The best order of 7 unequal screened charges in a linear harmonic trap

7 classical particles move on the x axis: 4 of kind A (charge q = 2, trap energy x²) and 3 of kind B (charge q = 3, trap energy 1.5x²). A pair at distance r adds qq′ exp(−r)/r. Find the order in the ground state, and enclose its energy E₀.

Bounds, including the cost of other orders, are rounded outwards (lower ones down, upper ones up), and the closest rival's energy down and its slack up. Percentages come from the printed bounds.

Clusters first. Write each trap energy as kx²/2. The k total 17, so Lagrange's identity bounds the trap energy below by Σ_pairs kk′r²/34, and each pair can be minimized alone.
pair | number | energy | best r | minimum
AA | 6 | (2/17)r² + 4 exp(−r)/r | 1.933 | 0.7390
AB | 12 | (3/17)r² + 6 exp(−r)/r | 1.933 | 1.1086
BB | 3 | (9/34)r² + 9 exp(−r)/r | 1.933 | 1.6629
So E₀ ≥ 22.72. The sum of a triple's three such pair energies has the minimum (certified as below) AAA 2.844 (×4), ABA 3.673 (×18), ABB 4.886 (×12), BBB 6.400 (×1). Each pair lies in 5 triples, and dividing the total by 5 gives E₀ ≥ 28.50. The 35 clusters of 4, divided by 10, give 33.38. The 21 clusters of 5, divided by 10, give 37.58.

In a fixed order each pair energy is convex in x′ − x, so it lies above its tangent at trial positions, a constant force qq′ e⁻ʳ(1 + r)/r². The particles then decouple. With G the net force on one from the others, minimizing kx²/2 − Gx gives E ≥ E_trial − Σ (kx − G)²/(2k) for that whole order. Take AABBBAA at −2.64, −1.76, −0.9, 0, 0.9, 1.76, 2.64. For each later particle, a row gives the distance, the pair energy and the force on that particle.
A₁ | 0.88, 1.88538, 4.028 | 1.74, 0.60524, 0.953 | 2.64, 0.16218, 0.224 | 3.54, 0.04918, 0.063 | 4.4, 0.01116, 0.014 | 5.28, 0.00386, 0.005
A₂ | 0.86, 2.95229, 6.385 | 1.76, 0.58652, 0.92 | 2.66, 0.15778, 0.217 | 3.52, 0.03364, 0.043 | 4.4, 0.01116, 0.014
B₃ | 0.9, 4.0657, 8.583 | 1.8, 0.82649, 1.286 | 2.66, 0.15778, 0.217 | 3.54, 0.04918, 0.063
B₄ | 0.9, 4.0657, 8.583 | 1.76, 0.58652, 0.92 | 2.64, 0.16218, 0.224
B₅ | 0.86, 2.95229, 6.385 | 1.74, 0.60524, 0.953
A₆ | 0.88, 1.88538, 4.028
particle | G | kx | slack
A₁ | −5.287 | −5.28 | 1.23×10⁻⁵
A₂ | −3.551 | −3.52 | 0.000240
B₃ | −2.811 | −2.7 | 0.00205
B₄ | 0 | 0 | 0
B₅ | 2.811 | 2.7 | 0.00205
A₆ | 3.551 | 3.52 | 0.000240
A₇ | 5.287 | 5.28 | 1.23×10⁻⁵
The rows' pair energies sum to 2.717 + 3.74139 + 5.09915 + 4.8144 + 3.55753 + 1.88538, and the trap adds 22.56440. The minimum for AABBBAA is therefore in [44.3746, 44.3793].

trial for AABBBAA | lower | upper | gap/E₀
equal spacing 0.9 from −2.7, matched to the equilibrium | 43.91 | 44.43 | 1.2%
equilibrium rounded to 0.1 | 41.9 | 44.5 | 5.9%
equilibrium rounded to 0.01 | 44.3746 | 44.3793 | 0.011%
equilibrium rounded to 0.001 | 44.37850 | 44.37868 | 0.00041%
Measured from the final upper bound, the cluster bounds leave 49%, 36%, 25% and 15%.

The closest rival, AAABBBA, taken at −2.67, −1.8, −1.06, −0.26, 0.64, 1.58, 2.59, has the unbalanced forces −0.037, −0.096, 0.123, 0.11, −0.306, 0.199, 0.008, so it can't go below its energy less its slack, 44.609 − 0.031 = 44.578. Certifying all 19 orders (up to reflection) at their equilibria, in interval arithmetic, took 0.05 s. The table has the lowest 14 and the highest two.
rank | order | spacings | E, at least
1 | AABBBAA | 0.88, 0.86, 0.90, 0.90, 0.86, 0.88 | 44.37866
2 | AAABBBA | 0.87, 0.74, 0.80, 0.90, 0.95, 1.01 | 44.607
3 | AABBABA | 0.88, 0.86, 0.90, 0.79, 0.83, 1.00 | 44.635
4 | AABABBA | 0.88, 0.86, 0.79, 0.79, 0.94, 1.01 | 44.699
5 | ABABABA | 1.00, 0.83, 0.79, 0.79, 0.83, 1.00 | 44.896
6 | ABAABBA | 1.00, 0.82, 0.68, 0.78, 0.94, 1.01 | 44.987
7 | AAABBAB | 0.87, 0.74, 0.80, 0.89, 0.83, 0.93 | 45.127
8 | AABBAAB | 0.88, 0.86, 0.90, 0.79, 0.72, 0.92 | 45.186
9 | AABABAB | 0.88, 0.85, 0.79, 0.78, 0.83, 0.93 | 45.223
10 | AAABABB | 0.87, 0.74, 0.79, 0.78, 0.81, 1.05 | 45.331
11 | AAAABBB | 0.87, 0.74, 0.69, 0.78, 0.92, 1.05 | 45.373
12 | ABABAAB | 1.00, 0.83, 0.79, 0.78, 0.72, 0.92 | 45.44
13 | AABAABB | 0.88, 0.85, 0.78, 0.68, 0.80, 1.05 | 45.45
14 | ABAABAB | 1.00, 0.82, 0.68, 0.78, 0.82, 0.93 | 45.51
18 | BAAABAB | 0.92, 0.71, 0.68, 0.77, 0.82, 0.92 | 46.07
19 | BAAAABB | 0.91, 0.71, 0.67, 0.67, 0.80, 1.05 | 46.31
The first equilibrium's energy is at most 44.37867. So 44.37866 ≤ E₀ ≤ 44.37867, and the ground state is AABBBAA. Any inequivalent order costs at least 0.22 more, about 0.50% of E₀.